Ising model on the rectangular lattice, with J₁, J₂, J₃, J₅ and J₇

The infinite rectangular lattice consists of the integer points (x, y), with metric R² = x² + 2y². Each site has a spin σ = ±1, and H = Σ J σᵢσⱼ, counting each pair once, with couplings labelled by symmetry class.

class | R² | example | pairs per site
1 | 1 | (0,0) to (1,0) | 1
2 | 2 | (0,0) to (0,1) | 1
3 | 3 | (0,0) to (1,1) | 2
5 | 6 | (0,0) to (2,1) | 2
7 | 9 | (0,0) to (1,2) | 2

Bound the ground-state energy per site, E₀, for (J₁, J₂, J₃, J₅, J₇) = (6, 6, 1, −2, −1), (6, −5, 4, 4, −2), (−5, 1, 1, −1, 1), (3, 1, 1, −1, −1) and (4, 3, 3, 1, 1).

With spatial averages C = ⟨σᵢσⱼ⟩, the energy per site is E = J₁C₁ + J₂C₂ + 2J₃C₃ + 2J₅C₅ + 2J₇C₇. An inequality that holds in every state of a small cluster can be averaged over all the cluster's symmetry images. That makes it a linear constraint on these moments in any configuration, periodic or not. Below, a, b, c, … are the values on a cluster's sites, in order, and brackets give the classes of their pairs. Each step adds a constraint that the last optimum violates, and minimizes E again. The steps were picked from a wider search, with the final certificate known.

For (6, 6, 1, −2, −1), E = 6C₁ + 6C₂ + 2C₃ − 4C₅ − 2C₇. Term by term, E ≥ −20 at the moments (C₁, C₂, C₃, C₅, C₇) = (−1, −1, −1, 1, 1).
On the right triangle a (0,0), b (2,1), c (1,2) [bc in class 3; ab in 5; ac in 7], ⟨(b+c−a)²⟩ = 3 + 2C₃ − 2C₅ − 2C₇ ≥ 1, as the sum is odd, so L₁ = 1 + C₃ − C₅ − C₇ ≥ 0. It was −2 at the last optimum; now linear programming gives E ≥ −16 at (−1, −1, −1, 1, −1).
On the right triangle a (0,0), b (1,0), c (0,1) [ab in 1; ac in 2; bc in 3], (a+b+c)² ≥ 1 gives L₂ = 1 + C₁ + C₂ + C₃ ≥ 0. It was −2, but (−1, −1, 1, 1, 1) still reaches −16.
On (0,0), (1,0), (2,1) [ab in 1; bc in 3; ac in 5], (a+b−c)² ≥ 1 gives L₃ = 1 + C₁ − C₃ − C₅ ≥ 0. It was −2; now E ≥ −32/3 at (−1/3, −1, 1/3, 1/3, 1).
On (0,0), (0,1), (1,2) [ab in 2; bc in 3; ac in 7], (a+b−c)² ≥ 1 gives L₄ = 1 + C₂ − C₃ − C₇ ≥ 0. It was −4/3; now E ≥ −10 at (0, −1, 0, 1, 0).
The certificate is E + 10 = (3/2)L₁ + (7/2)L₂ + (5/2)L₃ + (1/2)L₄ + 2(1 + C₂), in which no term is negative. From above, a search of periodic cells suggests σ = −1 only where x + 2y ≡ 0, 1 mod 4 (4-site cell). Per cell 2 of 4, 4 of 4, 4 of 8, 0 of 8 and 4 of 8 pairs are antiparallel, which matches the optimum, so E₀ = −10.
Relative to the ordering energy (a uniformly random configuration’s energy minus this one’s), 10, the gap went 100%, 60%, 60%, 6.7%, 0, and dropping one constraint reopens it to 6.7% (L₁), 60% (L₂), 20% (L₃) or 6.7% (L₄). For general couplings the multipliers are (2J₃ − J₁ − 4J₅ − 2J₇)/4 on L₁, (3J₁ + 2J₃ + 4J₅ − 2J₇)/4 on L₂, (J₁ − 2J₃ − 4J₅ + 2J₇)/4 on L₃, (J₁ − 2J₃ + 4J₅ − 6J₇)/4 on L₄ and J₂ + 2J₇ − J₁ − 2J₅ on (1 + C₂). Varying J₂ alone, the proof holds for J₂ ≥ 4. Below 4 the structure is beaten by σ = −1 only where 2x + y ≡ 0, 1 mod 4 (4-site cell), with moments (−1, 0, 0, 0, 1).

For (6, −5, 4, 4, −2), E = 6C₁ − 5C₂ + 8C₃ + 8C₅ − 4C₇. With L₁ to L₄, E ≥ −31 at (−1, 1, −1, −1, 1).
On the sites of L₃, (a+b+c)² ≥ 1 gives L₅ = 1 + C₁ + C₃ + C₅ ≥ 0. It was −2; now E ≥ −19 at (1, 1, −1, −1, 1).
On the sites of L₄, (b+c−a)² ≥ 1 gives L₆ = 1 − C₂ + C₃ − C₇ ≥ 0. It was −2; now E ≥ −15 at (−1, 1, 1, −1, 1).
On the sites of L₁, (a+b−c)² ≥ 1 gives L₇ = 1 − C₃ + C₅ − C₇ ≥ 0. It was −2; now E ≥ −13 at (0, 1, 0, −1, 0).
The certificate is E + 13 = 6L₅ + 3L₆ + L₇ + 2(1 − C₂) + (1 + C₅). Take σ = −1 only where x ≡ 0, 1 mod 4 (4-site cell). Per cell 2 of 4, 0 of 4, 4 of 8, 8 of 8 and 4 of 8 pairs are antiparallel, which matches the optimum, so E₀ = −13.
Relative to the ordering energy, 13, the gap went 138%, 46%, 15%, 0, and dropping one constraint reopens it to 77% (L₅), 46% (L₆) or 15% (L₇). The simpler choice of σ = −1 only where y ≡ 0 mod 2 (2-site cell) has moments (1, −1, −1, −1, 1), so the certificate's nonzero term is 1 − C₂ = 2, and it lies 2·2 = 4 above the lower bound.

For (−5, 1, 1, −1, 1), E = −5C₁ + C₂ + 2C₃ − 2C₅ + 2C₇. With L₁ to L₇, E ≥ −12 at (1, −1, −1, 1, −1).
On the sites of L₃, (b+c−a)² ≥ 1 gives L₈ = 1 − C₁ + C₃ − C₅ ≥ 0. It was −2; now E ≥ −8 at (1, −1, −1, −1, −1).
On the sites of L₄, (a+b+c)² ≥ 1 gives L₉ = 1 + C₂ + C₃ + C₇ ≥ 0. It was −2, but (1, −1, 1, 1, −1) still reaches −8.
On the sites of L₁, (a−b+c)² ≥ 1 gives L₁₀ = 1 − C₃ − C₅ + C₇ ≥ 0. It was −2; now E ≥ −7 at (1, 0, 0, 0, −1).
The certificate is E + 7 = (3/2)L₈ + L₉ + (1/2)L₁₀ + (7/2)(1 − C₁) + (1/2)(1 + C₇). Take σ = −1 only where y ≡ 0, 1 mod 4 (4-site cell). Per cell 0 of 4, 2 of 4, 4 of 8, 4 of 8 and 8 of 8 pairs are antiparallel, which matches the optimum, so E₀ = −7.
Relative to the ordering energy, 7, the gap went 71%, 14%, 14%, 0, and dropping one constraint reopens it to 43% (L₈), 14% (L₉) or 14% (L₁₀). As C₅ = −(1/2)L₈ − (1/2)L₁₀ + (1/2)(1 − C₁) + (1/2)(1 + C₇), any configuration within ε of E₀ has −ε ≤ C₅ ≤ ε.

For (3, 1, 1, −1, −1), E = 3C₁ + C₂ + 2C₃ − 2C₅ − 2C₇. With L₁ to L₁₀, E ≥ −5 at (−1, 0, 0, 0, 1).
The certificate is E + 5 = (3/2)L₁ + L₂ + (1/2)L₃ + (3/2)(1 + C₁) + (1/2)(1 − C₇). Take σ = −1 only where 2x + y ≡ 0, 1 mod 4 (4-site cell). Per cell 4 of 4, 2 of 4, 4 of 8, 4 of 8 and 0 of 8 pairs are antiparallel, which matches the optimum, so E₀ = −5.
Relative to the ordering energy, 5, dropping one constraint reopens the gap to 20% (L₁), 20% (L₂) or 6.7% (L₃). For general couplings the multipliers are (2J₃ − J₂ − 2J₅)/2 on L₁, J₂ on L₂, (J₂ − 2J₃ − 2J₅)/2 on L₃, (2J₁ − 3J₂ + 2J₃ + 2J₅)/2 on (1 + C₁) and (J₂ − 2J₃ + 2J₅ − 4J₇)/2 on (1 − C₇). Varying J₃ alone, the proof holds for −1/2 ≤ J₃ ≤ 3/2. Above 3/2 the structure is beaten by σ = −1 only where x ≡ 0 mod 2 (2-site cell), with moments (−1, 1, −1, 1, −1).

For (4, 3, 3, 1, 1), E = 4C₁ + 3C₂ + 6C₃ + 2C₅ + 2C₇. With L₁ to L₁₀, E ≥ −7 at (−1, 1, −1, 1, −1).
The certificate is E + 7 = 2L₂ + 2L₅ + L₉ + (1 + C₃) + (1 + C₇). Take σ = −1 only where x ≡ 0 mod 2 (2-site cell). Per cell 2 of 2, 0 of 2, 4 of 4, 0 of 4 and 4 of 4 pairs are antiparallel, which matches the optimum, so E₀ = −7.
Relative to the ordering energy, 7, dropping one constraint reopens the gap to 9.5% (L₂), 57% (L₅) or 29% (L₉). As C₅ = 1 − L₂ + L₅ + L₉ − (1 + C₃) − (1 + C₇), and C₅ ≤ 1 always, any configuration within ε of E₀ has 1 − ε ≤ C₅ ≤ 1.

The searches whose results were kept took under 0.01 s, with candidate clusters and inequalities already listed.